A lower bound worked in full for the formamidinium ion (H₂NCHNH₂⁺), (4e, 3o)

The model geometry is planar C2v, with these bond lengths in Å: each C–N 1.31; N1–H1, N2–H4 1.01; N1–H2, N2–H5 1.01; C–H3 1.09. Angles: N2–C–N1 126°, H1–N1–C 120°, H2–N1–C 123°. Dihedral: N2–C–N1–H1 180°. H is the Coulomb Hamiltonian of 4 electrons in the 3 natural orbitals of a ¹A₁ CASSCF/cc-pVDZ solution, with 10 inner orbitals (6 a₁, 4 b₂) kept full.

Orbitals (C2v labels; main atomic weights):
1 (b₁): π(C–N); N 2p 62%, C 2p 38%
2 (a₂): nonbonding π; N 2p 99%
3 (b₁): π*(C–N); C 2p 60%, N 2p 36%

With E_pq = Σ_σ a†_pσ a_qσ, and leaving out the constant energy of the nuclei and inner orbitals, H = Σ h_pq E_pq + ½ Σ (pq|rs)(E_pq E_rs − δ_qr E_ps). The integrals below, rounded to whole millihartrees (mEh), define this finite model, whose lower bounds say nothing about the continuum. Those not related to them by permutation symmetry are zero.
h₁₁ = −1881, h₂₂ = −1747, h₃₃ = −1448, h₁₃ = −23
(11|11) = 423, (22|22) = 442, (33|33) = 475, (11|22) = 408, (11|33) = 439, (22|33) = 415
(12|12) = 154, (13|13) = 97, (23|23) = 111
(11|13) = −2, (12|23) = 121, (13|22) = 65, (13|33) = −13

Enclose its lowest singlet energy E by a trial state and a certificate short enough to check.

Energy bounds are rounded outwards (lower ones down, upper ones up), and floors on eigenvalues are rounded down. Gaps come from the printed energies.

The determinant Φ with occupations |220⟩ has E₀ = 2h₁₁ + 2h₂₂ + (11|11) + (22|22) + 4(11|22) − 2(12|12) = −5067. These orthogonal functions have its spin:
E₃₂²Φ/2, with coupling to Φ (23|23) = 111, lies −2h₂₂ + 2h₃₃ − (22|22) + (33|33) − 4(11|22) + 4(11|33) + 2(12|12) − 2(13|13) = 869 above it
E₃₁²Φ/2, with coupling to Φ (13|13) = 97, lies −2h₁₁ + 2h₃₃ − (11|11) + (33|33) − 4(11|22) + 4(22|33) + 2(12|12) − 2(23|23) = 1032 above it
On Φ and these, H − E₀ has the lower triangle [0; 111, 869; 97, 154, 1032]. The coefficients 1, −0.11, −0.08 give E ≤ −5067 − 20.1099/1.0185 ≤ −5086.74. Full CI, which is numerically exact, gives E ≤ −5086.763, so the correlation energy E₀ − E is 19.763 mEh.

On 4 electrons, H is a sum over pairs of K = (h + h′)/3 + v, where h and h′ act on the pair's two electrons and v is their repulsion. A singlet has on average 3 singlet and 3 triplet pairs. Each costs at least K's lowest eigenvalue for its spin (the D condition). The normalized pair 11 has 2×(−1881)/3 + 423 = −831.0, and 12 has (−1881 − 1747)/3 + 408 ± 154. Here are K's blocks, as rounded lower triangles, each with a floor on its eigenvalues that was proved by exact elimination.
Singlet 11, 13, 22, 33: [−831.0; −13.7, −573.7; 154.0, 171.1, −722.7; 97.0, −29.2, 111.0, −490.3] ≥ −974.8
Singlet 12, 23: [−647.3; 178.3, −539.0] ≥ −779.6
Triplet 12, 23: [−955.3; 63.7, −761.0] ≥ −974.4
Triplet 13: at least −767.7
So E ≥ −3×974.8 − 3×974.4 = −5847.6, a gap of 3850% of the correlation energy.

Holes give the Q condition. The full shell has the Fock elements F₁₁ = −1881 + 423 + 2×408 − 154 + 2×439 − 97 = −15, F₂₂ = −1747 + 442 + 2×408 − 154 + 2×415 − 111 = 76, F₃₃ = −1448 + 475 + 2×439 − 97 + 2×415 − 111 = 527 and F₁₃ = −29, and the energy tr(h + F) = −4488. Its 2 holes have −F for h and the same repulsion, and form one singlet pair.
Singlet 11, 13, 22, 33: [453.00; 38.18, 24.00; 154.00, 171.12, 290.00; 97.00, 22.63, 111.00, −579.00] ≥ −598.77
Singlet 12, 23: [501.00; 215.00, −77.00] ≥ −148.21
So E ≥ −4488 − 598.77 = −5086.77, which is exact but for rounding, since any state of one pair is allowed.